Raising a lower bound with many small moment matrices: 4 electrons in 4 orbitals of triplet vinylborane with its H4–C1–C2–B dihedral at 65°

Triplet vinylborane (C₂H₅B, SMILES C=CB, with its heavy atoms numbered from the left), turned about its C1–C2 bond so that the dihedral H4–C1–C2–B is 65° (from 85°). Bond lengths in Å: C1–C2 1.42; C2–B 1.52. We keep 4 electrons in 4 localized ROHF/6-31G* orbitals of the triplet, and freeze the other 18. Filled in the mean field: 1 = σ(C1–C2). Half filled: 2 = π(C2–B), 3 = p(C1). Empty: 4 = σ*(C1–C2).

Let a_p and b_p remove an up and a down electron from orbital p, and E_pq = a_p†a_q + b_p†b_q. Then H = Σ h_pq E_pq + ½ Σ (pq|rs) (E_pq E_rs − δ_qr E_ps) is defined by these rounded integrals, with h_pq = h_qp and (pq|rs) = (qp|rs) = (rs|pq). Any others are set to zero. That can drop small repulsion integrals, apart from their mean field, which we add to h. With that and the rounding, this H is only a model of the active space. Energies are in millihartree.
h11 = −2435, h22 = −1499, h33 = −1561, h44 = −1295, h12 = 8, h13 = −5, h14 = −3, h23 = −44, h24 = 1, h34 = 16
(11|11) = 744, (11|22) = 432, (11|33) = 474, (11|44) = 668, (22|22) = 467, (22|33) = 286, (22|44) = 433, (33|33) = 537, (33|44) = 472, (44|44) = 655
(12|12) = 28, (13|13) = 36, (14|14) = 148, (23|23) = 2, (24|24) = 21, (34|34) = 28
(11|12) = −4, (11|13) = 7, (11|14) = −3, (11|23) = 9, (11|34) = −8, (22|13) = 8, (22|14) = −84, (22|23) = 2, (22|24) = 2, (22|34) = −6, (33|12) = −3, (33|13) = −10, (33|14) = 93, (33|23) = 4, (33|24) = −2, (33|34) = −3, (44|12) = −4, (44|13) = 6, (44|14) = −5, (44|23) = 7, (44|34) = −6
(12|13) = 5, (12|24) = −22, (12|34) = 2, (13|14) = −5, (13|24) = −2, (13|34) = 28, (14|24) = −2, (14|34) = 6

E₀ is the lowest energy of this finite-basis H for 4 electrons with total spin 1. ⟨H⟩ is linear in the moments γ_pq = ⟨E_pq⟩ and Γ(pq|rs) = ⟨E_pq E_rs⟩ − δ_qr γ_ps, the spin-free one- and two-electron reduced density matrices (RDMs). As H is real, we can take the state to be real, with γ_pq = γ_qp and Γ(pq|rs) = Γ(rs|pq) = Γ(qp|sr). Minimizing ⟨H⟩ over all values of the moments that meet a chosen set of necessary conditions is a semidefinite program, and gives a lower bound (the variational 2-RDM method, or bootstrap).

Our operators are the excitations E_pq, the triplet excitations M_pq = √6 b_p†a_q, the singlet pairs S_pq = b_q a_p + b_p a_q, the triplet pairs T_pq = √6 a_q a_p, the hole pairs S† and T†, and c_p = √2 a_p and c†. The square roots only clear fractions. Averaging a state over all directions of its spin leaves γ and Γ unchanged, so we always do so, for trial states too. Then γ and Γ determine the averages of our operators' products, through ⟨a_p†a_q⟩ = γ_pq/2, ⟨a_p†b_r†b_s a_q⟩ = [2Γ(pq|rs) + Γ(ps|rq)]/6 and ⟨a_p†a_r†a_s a_q⟩ = [Γ(pq|rs) − Γ(ps|rq)]/6, and the same with a and b exchanged.

The N-representability conditions that we impose are:
- Sum rules, two for the number of electrons and one for the total spin: Σ γ_pp = 4, Σ_r Γ(pq|rr) = 3γ_pq and Σ Γ(pq|qp) = −4.
- The square O†O has ⟨O†O⟩ ≥ 0 for every real combination O of the operators in a chosen basis, so that their moment matrix ⟨A†B⟩ is positive semidefinite. It has a block for each type of operator, and the constant 1 counts as type E. Complete blocks give the P (S, T), Q (S†, T†) and G (E, M) conditions.

For a cubic operator O, the three-body terms cancel in the anticommutator {O†, O} = O†O + OO†, which we take as its square. So ⟨{O†, O}⟩ ≥ 0 is one more condition on the same moments (Erdahl). Cubic operators in the basis get blocks of their own, with entries ⟨{A†, B}⟩. The blocks Ec and Ma hold the products E_pq c_r (spin 1/2) and M_pq a_r (spin 3/2), and if complete they give the T2 condition. Sc and Ta hold S_pq c_r (spin 1/2) and T_pq a_r (spin 3/2), and give T1. Not all are independent, as S_pq c_r + S_qr c_p + S_rp c_q = 0.

This H is small enough to diagonalize, so we do that first. To make a trial state, we take the main kets of the exact lowest state, and optimize and round their amplitudes. This trial state, which we don't normalize, gives an upper bound. In its kets, pq creates the singlet pair a_p†b_q† + a_q†b_p†, pp creates a_p†b_p†, and a lone p creates a_p†.
ψ = 500|11 2 3⟩ − 34|44 2 3⟩ + 13|23 1 4⟩ − 3|34 1 2⟩ − 2|33 2 4⟩ − 2|44 1 2⟩ + |14 2 3⟩
Its energy is U ≈ −5165.478, and its correlation energy, counted from its first ket, is 11.5. The orbitals hold 1.99, 1.00, 1.00 and 0.01 electrons. By the gap we mean U minus the lower bound, and by a gain or loss a rise or fall of the lower bound. We also use E₀ to judge our progress and decide when to stop.

We start with every linear and quadratic operator in the basis. The bound is then −5167.167.

Small matrices are cheaper than large ones, so instead of enlarging that basis we now choose small sets of operators of one type, and require each set's own moment matrix to be positive semidefinite. Sets may overlap. A step can start a new set, extend one, or merge two, and its cost is the number of new entries below the diagonal. At each step we look for moves that would rule out the current minimizer, and shortlist them by cheap estimates that use ψ. We try each candidate by solving again, and keep the one that gains most for its cost. Those that we show or work through are picked afterwards: the best of each sort of move, and a random sample of the others. Choices are made before rounding, and ties or very near ties are broken arbitrarily. Gains, losses and computed bounds follow from the rounded gaps, so a very small gain or loss shows as zero. Moments, matrix entries, weights and other diagnostics are each rounded from unrounded values, so they can disagree in the last digits, or show as zero when small. Numbers are computed in floating point unless they are called proved. Proved bounds are rounded outwards, and the windows between them come from the printed numbers, as do percentages. By the minimizer we mean the optimal moments, taken near their analytic centre if they aren't unique.

The dual solution is a certificate: it writes ⟨H⟩ as the bound plus nonnegative terms, such as weighted squares. A term's slack is its value in ψ, so the slacks add up to the gap and show where the bound, or ψ, falls short. In a tight certificate, an operator's square can therefore have a large weight only if the operator nearly annihilates ψ. A certificate's split into squares isn't unique, so squares that we quote in different places can come from different splits.

Step 1. The gap is 1.689. We try 18 candidates, and show 5.
Terms with most slack, taking at most one from each block: the square of M14 − 0.45 M44 − 0.38 M11 − 0.07 M41 + … with weight 177 has 0.60; the square of S13† − 0.12 S33† − 0.11 S11† + 0.05 S34† + … with weight 63 has 0.29; the square of S34 − 0.3 S14 − 0.11 S33 + 0.05 S13 + … with weight 53 has 0.26.
The off-diagonal moments that lower the minimizer's energy most, relative to ψ, are Γ(14|14) = −0.146 (−0.135 in ψ; coefficient 148 in ⟨H⟩, counting every term with this moment), Γ(13|34) = −0.051 (−0.036 in ψ; coefficient 56 in ⟨H⟩), Γ(14|22) = 0.003 (−0.002 in ψ; coefficient −168 in ⟨H⟩) and γ23 = 0.008 (0.000 in ψ; coefficient −88 in ⟨H⟩).
candidate | a violated O | ⟨{O†, O}⟩ | in ψ | cost | gain
start {E31c1, E31c4, E34c1} | E31c4 − E34c1 − 0.1 E31c1 | −0.040 | 0.0051 | 3 | 0.537
start {S11c3, S13c4, S34c1, S44c3} | S13c4 − S34c1 + 0.05 S11c3 − 0.04 S44c3 | −0.048 | 0.0015 | 6 | 0.729
start {S11c3, S34c1} | S34c1 − 0.03 S11c3 | −0.010 | 0.0016 | 1 | 0.292
start {S12c4, S24c1} | S12c4 − S24c1 | −0.040 | 0.0042 | 1 | 0.490
start {S13c4, S44c3} | S13c4 − 0.03 S44c3 | −0.010 | 0.0016 | 1 | 0.320
We start {S12c4, S24c1}.

Step 2. The gap is 1.199. We try 18 candidates, and show 8.
Terms with most slack: the square of M14 + 0.3 M44 + 0.2 M11 − 0.07 M41 + … with weight 278 has 0.52; the square of E13 + 0.94 E34 + 0.13 E12 + 0.25 + … with weight 19 has 0.17; the square of S13† − 0.22 S14† + 0.1 S12† − 0.1 S33† + … with weight 29 has 0.13.
Off the diagonal, the energy is lowered most by Γ(14|14) = −0.140 (−0.135 in ψ; coefficient 148 in ⟨H⟩), Γ(12|24) = 0.041 (0.025 in ψ; coefficient −44 in ⟨H⟩), Γ(14|22) = 0.002 (−0.002 in ψ; coefficient −168 in ⟨H⟩) and Γ(13|34) = −0.046 (−0.036 in ψ; coefficient 56 in ⟨H⟩).
The minimizer has Γ(34|43) = −0.010 (−0.005 in ψ; coefficient 28 in ⟨H⟩). For A = E34c1 and B = E31c1,
⟨{A†, A}⟩ = 2γ33 − Γ(11|33) + Γ(11|44) + 2Γ(34|43) = −0.007
⟨{A†, B}⟩ = Γ(11|14) + Γ(13|34) = −0.05, ⟨{B†, B}⟩ = γ33 + Γ(11|11) − Γ(11|33) = 1.00
So O = A + 0.05B has ⟨{O†, O}⟩ = −0.010, against 0.0013 in ψ.
candidate | a violated O | ⟨{O†, O}⟩ | in ψ | cost | gain
add S13c4 to {S12c4, S24c1} | S13c4 | −0.0073 | 0.0023 | 2 | 0.192
start {E11c3, E13c1} | E13c1 + 0.5 E11c3 | −0.0073 | 0.0032 | 1 | 0.160
start {E31c1, E31c4} | E31c4 − 0.05 E31c1 | −0.010 | 0.0012 | 1 | 0.243
start {E31c1, E34c1} | E34c1 + 0.05 E31c1 | −0.010 | 0.0013 | 1 | 0.243
start {E43c4, E44c3} | E43c4 + 0.4 E44c3 | −0.0069 | 0.0039 | 1 | 0.168
start {S13c4, S34c1} | S13c4 − S34c1 | −0.029 | 0.010 | 1 | 0.370
start {S13c4, S34c1, S44c3} | S13c4 − S34c1 − 0.05 S44c3 | −0.038 | 0.0049 | 3 | 0.571
start {S34c1, S44c3} | S34c1 + 0.02 S44c3 | −0.0093 | 0.0011 | 1 | 0.242
We start {S13c4, S34c1}.

Step 3. The gap is 0.829. We try 23 candidates, and show 6.
Slack in each block or other part of the certificate, leaving out any that rounds to zero: E 0.19, M 0.30, S 0.01, S† 0.06, Sc 0.27.
Terms with most slack: the square of M14 − 0.07 M41 − 0.06 M44 − 0.05 M33 + … with weight 319 has 0.26; the square of S34c1 − 0.89 S13c4 with weight 22 has 0.19; the square of E11 + 0.95 E44 + 0.75 E23 − 2.53 + … with weight 55 has 0.13.
The minimizer has Γ(13|34) = −0.054 (−0.036 in ψ; coefficient 56 in ⟨H⟩) and γ44 = 0.0119 (0.0109 in ψ). For A = S13c4, B = S34c1 and C = S11c3,
⟨{A†, A}⟩ = 4 − 2γ11 − 2γ33 − 2γ44 + 2Γ(11|33) + Γ(11|44) + 2Γ(13|31) + Γ(33|44) = 0
⟨{A†, B}⟩ = −2 + γ11 + γ33 + γ44 − Γ(11|33) − Γ(13|31) + Γ(14|41) − Γ(33|44) − Γ(34|43) = 0, ⟨{B†, B}⟩ = 4 − 2γ11 − 2γ33 − 2γ44 + Γ(11|33) + Γ(11|44) + 2Γ(33|44) + 2Γ(34|43) = 0
⟨{A†, C}⟩ = 2γ14 − 2Γ(11|14) + 2Γ(13|34) = −0.11, ⟨{B†, C}⟩ = 2γ14 − 2Γ(11|14) − 2Γ(13|34) − 2Γ(14|33) = 0.11, ⟨{C†, C}⟩ = 8 − 8γ11 − 4γ33 + 4Γ(11|11) + 4Γ(11|33) = 3.99
So O = A − B + 0.05C has ⟨{O†, O}⟩ = −0.012, against 0.0049 in ψ.
candidate | a violated O | ⟨{O†, O}⟩ | in ψ | cost | gain
add S11c3 to {S13c4, S34c1} | S13c4 − S34c1 + 0.05 S11c3 | −0.012 | 0.0049 | 2 | 0.201
start {E21c4, E31c4} | E21c4 + E31c4 | −0.011 | 0.0035 | 1 | 0.014
start {E34c1, E34c4} | E34c1 − 0.05 E34c4 | −0.0030 | 0.0013 | 1 | 0.167
start {M22a4, M33a4, M41a4} | M41a4 − 0.05 M33a4 + 0.04 M22a4 | −0.0070 | 0.0039 | 3 | 0.124
start {S11c3, S34c1} | S34c1 − 0.03 S11c3 | −0.0030 | 0.0016 | 1 | 0.172
start {S13c2, S23c4} | S23c4 − 0.1 S13c2 | −0.0072 | 0.0044 | 1 | 0.114
We start {S11c3, S34c1}.

Step 4. The gap is 0.657. We try 22 candidates, and show 6.
candidate | a violated O | ⟨{O†, O}⟩ | in ψ | cost | gain
merge {S13c4, S34c1} and {S11c3, S34c1} | S13c4 + 0.02 S11c3 | −0.0012 | 0.0010 | 1 | 0.029
add S44c3 to {S11c3, S34c1} | S34c1 − 0.02 S11c3 + 0.02 S44c3 | −0.0014 | 0.00009 | 2 | 0.089
start {E21c1, E24c1} | E24c1 − 0.04 E21c1 | −0.0014 | 0.00071 | 1 | 0.057
start {M22a4, M33a4, M41a4} | M41a4 + 0.04 M22a4 − 0.04 M33a4 | −0.0055 | 0.0034 | 3 | 0.077
start {S12c3, S23c4} | S23c4 + 0.1 S12c3 | −0.0065 | 0.0044 | 1 | 0.109
start {S33c2, S34c1} | S33c2 + 0.9 S34c1 | −0.0091 | 0.0022 | 1 | 0.011
We start {S12c3, S23c4}.

Step 5. The gap is 0.548. We try 22 candidates, and show 5.
Slack by part: E 0.12, M 0.12, S 0.02, S† 0.02, Sc 0.27.
Terms with most slack: the square of M14 − 0.07 M41 − 0.04 M33 + 0.03 M22 + … with weight 312 has 0.12; the square of S12c4 − 0.92 S24c1 with weight 22 has 0.09; the square of S34c1 + … with weight 77 has 0.09.
candidate | a violated O | ⟨{O†, O}⟩ | in ψ | cost | gain
merge {S13c4, S34c1} and {S11c3, S34c1} | S13c4 + 0.02 S11c3 | −0.0012 | 0.0010 | 1 | 0.033
add S44c2 to {S12c4, S24c1} | S24c1 − 0.02 S44c2 | −0.0013 | 0.00071 | 2 | 0.081
add S44c3 to {S11c3, S34c1} | S34c1 − 0.02 S11c3 + 0.02 S44c3 | −0.0013 | 0.00009 | 2 | 0.086
start {E24c1, E24c4} | E24c1 + 0.04 E24c4 | −0.0013 | 0.00071 | 1 | 0.060
start {S11c4, S33c4} | S11c4 + 0.3 S33c4 | −0.0027 | 0.00007 | 1 | 0.023
We start {E24c1, E24c4}.

Step 6. The gap is 0.488. We try 20 candidates, and show 7.
The minimizer has Γ(13|42) = 0.0034 (0.0000 in ψ; coefficient −4 in ⟨H⟩). For A = S33c2 and B = S13c4,
⟨{A†, A}⟩ = 8 − 4γ22 − 8γ33 + 4Γ(22|33) + 4Γ(33|33) = 0.000
⟨{A†, B}⟩ = 2Γ(13|42) = 0.0068, ⟨{B†, B}⟩ = 4 − 2γ11 − 2γ33 − 2γ44 + 2Γ(11|33) + Γ(11|44) + 2Γ(13|31) + Γ(33|44) = 0.001
So O = A − 0.9B has ⟨{O†, O}⟩ = −0.011, against 0.0020 in ψ.
candidate | a violated O | ⟨{O†, O}⟩ | in ψ | cost | gain
merge {S13c4, S34c1} and {S11c3, S34c1} | S13c4 + 0.02 S11c3 | −0.0013 | 0.0010 | 1 | 0.039
add S13c4 to {S11c3, S34c1} | S13c4 + 0.02 S11c3 | −0.0013 | 0.0010 | 2 | 0.039
add S44c3 to {S11c3, S34c1} | S34c1 − 0.02 S11c3 + 0.02 S44c3 | −0.0015 | 0.00009 | 2 | 0.095
start {E31c1, E31c4} | E31c4 − 0.05 E31c1 | −0.0014 | 0.0012 | 1 | 0.037
start {S11c4, S23c4} | S11c4 − 0.3 S23c4 | −0.0029 | 0.00067 | 1 | 0.019
start {S13c4, S33c2} | S33c2 − 0.9 S13c4 | −0.011 | 0.0020 | 1 | 0.016
start {S33c2, S34c1} | S33c2 + 0.9 S34c1 | −0.011 | 0.0022 | 1 | 0.016
We add S44c3 to {S11c3, S34c1}.

Step 7. The gap is 0.393. We try 18 candidates, and show 6.
Slack by part: E 0.075, M 0.070, S 0.033, S† 0.047, Ec 0.035, Sc 0.133.
Terms with most slack: the square of S23c4 + 0.07 S12c3 with weight 25 has 0.08; the square of M14 − 0.07 M41 − 0.04 M33 + 0.03 M22 + … with weight 308 has 0.07; the square of E11 + 0.98 E44 − 0.41 E13 − 2.34 + … with weight 19 has 0.038.
The minimizer has Γ(13|42) = 0.004 (0.000 in ψ; coefficient −4 in ⟨H⟩). For A = S33c2 and B = S13c4,
⟨{A†, A}⟩ = 8 − 4γ22 − 8γ33 + 4Γ(22|33) + 4Γ(33|33) = 0.000
⟨{A†, B}⟩ = 2Γ(13|42) = 0.0071, ⟨{B†, B}⟩ = 4 − 2γ11 − 2γ33 − 2γ44 + 2Γ(11|33) + Γ(11|44) + 2Γ(13|31) + Γ(33|44) = 0.001
So O = A − 0.9B has ⟨{O†, O}⟩ = −0.012, against 0.0020 in ψ.
candidate | a violated O | ⟨{O†, O}⟩ | in ψ | cost | gain
merge {S13c4, S34c1} and {S11c3, S34c1, S44c3} | S13c4 + 0.02 S11c3 − 0.02 S44c3 | −0.0024 | 0.00015 | 2 | 0.063
add E21c1 to {E24c1, E24c4} | E24c1 − 0.03 E21c1 + 0.03 E24c4 | −0.00085 | 0.00022 | 2 | 0.050
add S33c2 to {S13c4, S34c1} | S33c2 − 0.9 S13c4 | −0.012 | 0.0020 | 2 | 0.018
add S13c4 to {S11c3, S34c1, S44c3} | S13c4 + 0.02 S11c3 − 0.02 S44c3 | −0.0024 | 0.00015 | 3 | 0.063
start {S13c4, S33c2} | S33c2 − 0.9 S13c4 | −0.012 | 0.0020 | 1 | 0.018
start {S22c3, S24c1} | S22c3 − 0.9 S24c1 | −0.012 | 0.0008 | 1 | 0.016
We merge {S13c4, S34c1} and {S11c3, S34c1, S44c3}.

Step 8. The gap is 0.330. We try 18 candidates, and show 6.
The minimizer has Γ(12|24) = 0.033 (0.025 in ψ; coefficient −44 in ⟨H⟩) and Γ(22|44) = 0.01118 (0.01095 in ψ). For A = E21c4 and B = E21c1,
⟨{A†, A}⟩ = 2γ22 + Γ(11|44) + 2Γ(12|21) − Γ(22|44) = 0.00048
⟨{A†, B}⟩ = Γ(11|14) − Γ(12|24) − Γ(14|22) = −0.034, ⟨{B†, B}⟩ = γ22 + Γ(11|11) − Γ(11|22) = 1.00
So O = A + 0.03B has ⟨{O†, O}⟩ = −0.00066, against 0.00053 in ψ.
candidate | a violated O | ⟨{O†, O}⟩ | in ψ | cost | gain
add E21c1 to {E24c1, E24c4} | E24c1 − 0.03 E21c1 + 0.03 E24c4 | −0.00062 | 0.00022 | 2 | 0.043
start {E21c1, E21c4} | E21c4 + 0.03 E21c1 | −0.00066 | 0.00053 | 1 | 0.019
start {E21c4, E31c4} | E21c4 + 0.8 E31c4 | −0.0072 | 0.0027 | 1 | 0.009
start {S11c4, S23c4} | S11c4 − 0.3 S23c4 | −0.0014 | 0.00067 | 1 | 0.009
start {S12c4, S13c4, S22c3, S24c1} | S22c3 + 0.9 S12c4 − 0.8 S24c1 + 0.6 S13c4 | −0.032 | 0.0039 | 6 | 0.038
start {S13c4, S33c2} | S33c2 − 0.9 S13c4 | −0.011 | 0.0020 | 1 | 0.015
We add E21c1 to {E24c1, E24c4}.

Step 9. The gap is 0.287. We try 18 candidates, and show 7.
Terms with most slack: the square of S23c4 + 0.07 S12c3 with weight 27 has 0.08; the square of M14 − 0.07 M41 − 0.03 M33 + 0.03 M22 + … with weight 304 has 0.05.
The minimizer has Γ(13|42) = 0.004 (0.000 in ψ; coefficient −4 in ⟨H⟩). For A = S33c2 and B = S13c4,
⟨{A†, A}⟩ = 8 − 4γ22 − 8γ33 + 4Γ(22|33) + 4Γ(33|33) = 0.000
⟨{A†, B}⟩ = 2Γ(13|42) = 0.0071, ⟨{B†, B}⟩ = 4 − 2γ11 − 2γ33 − 2γ44 + 2Γ(11|33) + Γ(11|44) + 2Γ(13|31) + Γ(33|44) = 0.002
So O = A − 0.9B has ⟨{O†, O}⟩ = −0.011, against 0.0020 in ψ.
candidate | a violated O | ⟨{O†, O}⟩ | in ψ | cost | gain
add E21c4 to {E21c1, E24c1, E24c4} | E21c4 + 0.03 E21c1 − 0.03 E24c4 | −0.0012 | 0.00014 | 3 | 0.032
add S13c4 to {S12c4, S24c1} | S12c4 + 0.9 S13c4 | −0.0083 | 0.0030 | 2 | 0.009
add S33c2 to {S11c3, S13c4, S34c1, S44c3} | S33c2 − 0.9 S13c4 | −0.011 | 0.0020 | 4 | 0.016
start {E21c4, E31c4, E43c4} | E21c4 + 0.7 E31c4 + 0.4 E43c4 | −0.010 | 0.0045 | 3 | 0.029
start {S11c4, S33c4} | S11c4 + 0.4 S33c4 | −0.0011 | 0.00007 | 1 | 0.008
start {S12c4, S22c3} | S12c4 + S22c3 | −0.014 | 0.0012 | 1 | 0.016
start {S13c4, S33c2} | S33c2 − 0.9 S13c4 | −0.011 | 0.0020 | 1 | 0.014
We start {S12c4, S22c3}.

Step 10. The gap is 0.271. We try 21 candidates, and show 6.
The minimizer has Γ(12|31) = −0.005 (0.000 in ψ; coefficient 10 in ⟨H⟩). For A = S12c4 and B = S13c4,
⟨{A†, A}⟩ = 4 − 2γ11 − 2γ22 − 2γ44 + 2Γ(11|22) + Γ(11|44) + 2Γ(12|21) + Γ(22|44) = 0.001
⟨{A†, B}⟩ = −2γ23 + 2Γ(11|23) + 2Γ(12|31) + Γ(23|44) = −0.0076, ⟨{B†, B}⟩ = 4 − 2γ11 − 2γ33 − 2γ44 + 2Γ(11|33) + Γ(11|44) + 2Γ(13|31) + Γ(33|44) = 0.002
So O = A + 0.9B has ⟨{O†, O}⟩ = −0.011, against 0.0030 in ψ.
candidate | a violated O | ⟨{O†, O}⟩ | in ψ | cost | gain
add E21c4 to {E21c1, E24c1, E24c4} | E21c4 + 0.03 E21c1 − 0.03 E24c4 | −0.0012 | 0.00014 | 3 | 0.031
add S13c4 to {S12c4, S24c1} | S12c4 + 0.9 S13c4 | −0.011 | 0.0030 | 2 | 0.021
add S13c4 to {S12c4, S22c3} | S12c4 + 0.9 S13c4 | −0.011 | 0.0030 | 2 | 0.022
start {E11c3, E13c1, E23c3} | E23c3 − 0.66 E13c1 − 0.33 E11c3 | −0.0030 | 0.0014 | 3 | 0.013
start {E21c1, E21c4} | E21c4 + 0.03 E21c1 | −0.00040 | 0.00053 | 1 | 0.006
start {S12c4, S13c4} | S12c4 + 0.9 S13c4 | −0.011 | 0.0030 | 1 | 0.021
We start {S12c4, S13c4}.

Step 11. The gap is 0.250. We try 25 candidates, and show 8.
Slack by part: E 0.054, M 0.057, S 0.010, S† 0.016, Ec 0.002, Sc 0.111.
candidate | a violated O | ⟨{O†, O}⟩ | in ψ | cost | gain
add E21c4 to {E21c1, E24c1, E24c4} | E21c4 + 0.03 E21c1 − 0.03 E24c4 | −0.0012 | 0.00014 | 3 | 0.031
add S33c4 to {S12c3, S23c4} | S33c4 + 0.9 S23c4 | −0.012 | 0.0055 | 2 | 0.006
add S33c1 to {S11c3, S13c4, S34c1, S44c3} | S33c1 − 0.6 S34c1 | −0.0032 | 0.0013 | 4 | 0.019
add S11c2 to {S12c4, S13c4} | S12c4 + 0.4 S13c4 − 0.02 S11c2 | −0.0010 | 0.0011 | 2 | 0.013
start {E21c1, E21c4} | E21c4 + 0.03 E21c1 | −0.00039 | 0.00053 | 1 | 0.005
start {S22c1, S22c3} | S22c3 + 0.6 S22c1 | −0.0028 | 0 | 1 | 0.011
start {S22c1, S23c1, S33c1} | S23c1 − 0.9 S33c1 − 0.7 S22c1 | −0.022 | 0.0068 | 3 | 0.003
start {S22c3, S23c1} | S22c3 + 0.6 S23c1 | −0.0046 | 0.0024 | 1 | 0.010
We start {S22c1, S22c3}.

Step 12. The gap is 0.239. We try 19 candidates, and show 8.
candidate | a violated O | ⟨{O†, O}⟩ | in ψ | cost | gain
add E21c4 to {E21c1, E24c1, E24c4} | E21c4 + 0.03 E21c1 − 0.03 E24c4 | −0.0011 | 0.00014 | 3 | 0.028
add S22c1 to {S12c3, S23c4} | S23c4 + 0.4 S22c1 + 0.07 S12c3 | −0.00094 | 0.0030 | 2 | 0.011
add S44c2 to {S12c4, S22c3} | S12c4 + 0.02 S44c2 | −0.00036 | 0.00072 | 2 | 0.008
add S11c2 to {S12c4, S13c4} | S12c4 + 0.4 S13c4 − 0.02 S11c2 | −0.0010 | 0.0011 | 2 | 0.014
add S11c4 to {S12c4, S13c4} | S11c4 | −0.00069 | 0.000064 | 2 | 0.007
add S44c2 to {S12c4, S13c4} | S12c4 + 0.4 S13c4 + 0.02 S44c2 | −0.00086 | 0.0011 | 2 | 0.013
start {E23c4, E43c3} | E43c3 − 0.2 E23c4 | −0.00055 | 0.00032 | 1 | 0.004
start {S22c4, S23c4} | S22c4 + 0.8 S23c4 | −0.018 | 0.0043 | 1 | 0.007
We add E21c4 to {E21c1, E24c1, E24c4}.

Steps 13 to 21, showing only what we keep:
step | gap | choice | cost | gain
13 | 0.211 | start {S22c4, S23c4} | 1 | 0.007
14 | 0.204 | add S33c1 to {S12c3, S23c4} | 2 | 0.014
15 | 0.190 | start {S11c4, S33c4} | 1 | 0.008
16 | 0.182 | add S22c1 to {S12c3, S23c4, S33c1} | 3 | 0.012
17 | 0.170 | start {S14c2, S22c1} | 1 | 0.003
18 | 0.167 | merge {S11c3, S13c4, S34c1, S44c3} and {S12c4, S13c4} | 3 | 0.006
19 | 0.161 | start {S22c1, S44c1} | 1 | 0.001
20 | 0.160 | start {S11c4, S13c4} | 1 | 0.002
21 | 0.158 | merge {S12c4, S22c3} and {S22c1, S22c3} | 1 | 0.001

We stop here, because our limited search finds no candidate that gains much for its cost, though a wider one might. We end with 10 sets and 31 entries, for which the bound is −5165.635 and the gap is 0.157:
set | loss if removed
E21c1, E21c4, E24c1, E24c4 | 0.114
S12c4, S24c1 | 0.000
S22c4, S23c4 | 0.005
S11c4, S33c4 | 0.002
S12c3, S22c1, S23c4, S33c1 | 0.103
S14c2, S22c1 | 0.004
S11c3, S12c4, S13c4, S34c1, S44c3 | 0.545
S22c1, S44c1 | 0.003
S11c4, S13c4 | 0.002
S12c4, S22c1, S22c3 | 0.040
Merging all the sets of each type would take 126 entries and leave a gap of 0.138.

Completing every cubic block would leave a gap of 0.036.

The sum-of-squares certificate for the conditions that we chose, rounded to rational numbers and verified in exact arithmetic, proves E₀ ≥ −5165.635. These are some of its main squares:
weight | operator | slack
334 | M14 − 0.07 M41 − 0.03 M33 + 0.03 M22 + … | 0.045
231 | E33 + 0.62 E14 + 0.27 E11 − 1.55 + … | 0.019
104 | E44 + E11 + 0.07 E14 − 2 + … | 0.006
27 | S13c4 − 0.6 S34c1 + 0.06 S12c4 + 0.03 S11c3 + … | 0.001
23 | S23c4 − 0.35 S33c1 + 0.23 S22c1 + 0.07 S12c3 | 0.067
20 | E21c4 − 0.93 E24c1 + 0.04 E21c1 − 0.04 E24c4 | 0.001
To see why S13c4 and S11c3 go together, note that S13c4|23 1 4⟩ = −0.5 S11c3|11 2 3⟩ and S13c4|34 1 2⟩ = 0.5 S11c3|11 2 3⟩. In ψ, |23 1 4⟩, |34 1 2⟩ and |11 2 3⟩ have amplitudes 13, −3 and 500, so they cancel in S13c4 + 0.016 S11c3. Its square averages to 0.0010 in ψ, against 0.0023 for S13c4 alone.
Note that S23c4|23 1 4⟩ = −2 S12c3|11 2 3⟩ and S23c4|34 1 2⟩ = S12c3|11 2 3⟩. In ψ, |23 1 4⟩, |34 1 2⟩ and |11 2 3⟩ have amplitudes 13, −3 and 500, so they cancel in S23c4 + 0.058 S12c3. Its square averages to 0.0029 in ψ, against 0.0067 for S23c4 alone.
Note that E21c4|23 1 4⟩ = −E21c1|11 2 3⟩ and E21c4|14 2 3⟩ = E21c1|11 2 3⟩. In ψ, |23 1 4⟩, |14 2 3⟩ and |11 2 3⟩ have amplitudes 13, 1 and 500, so they cancel in E21c4 + 0.024 E21c1. Its square averages to 0.00051 in ψ, against 0.0012 for E21c4 alone.

With the trial state, we have proved −5165.635 ≤ E₀ ≤ −5165.478, a window of 0.157, or 1.4% of ψ's correlation energy. Our earlier diagonalization gave E₀ ≈ −5165.514, so the lower bound is off by 0.121 and the upper by 0.036.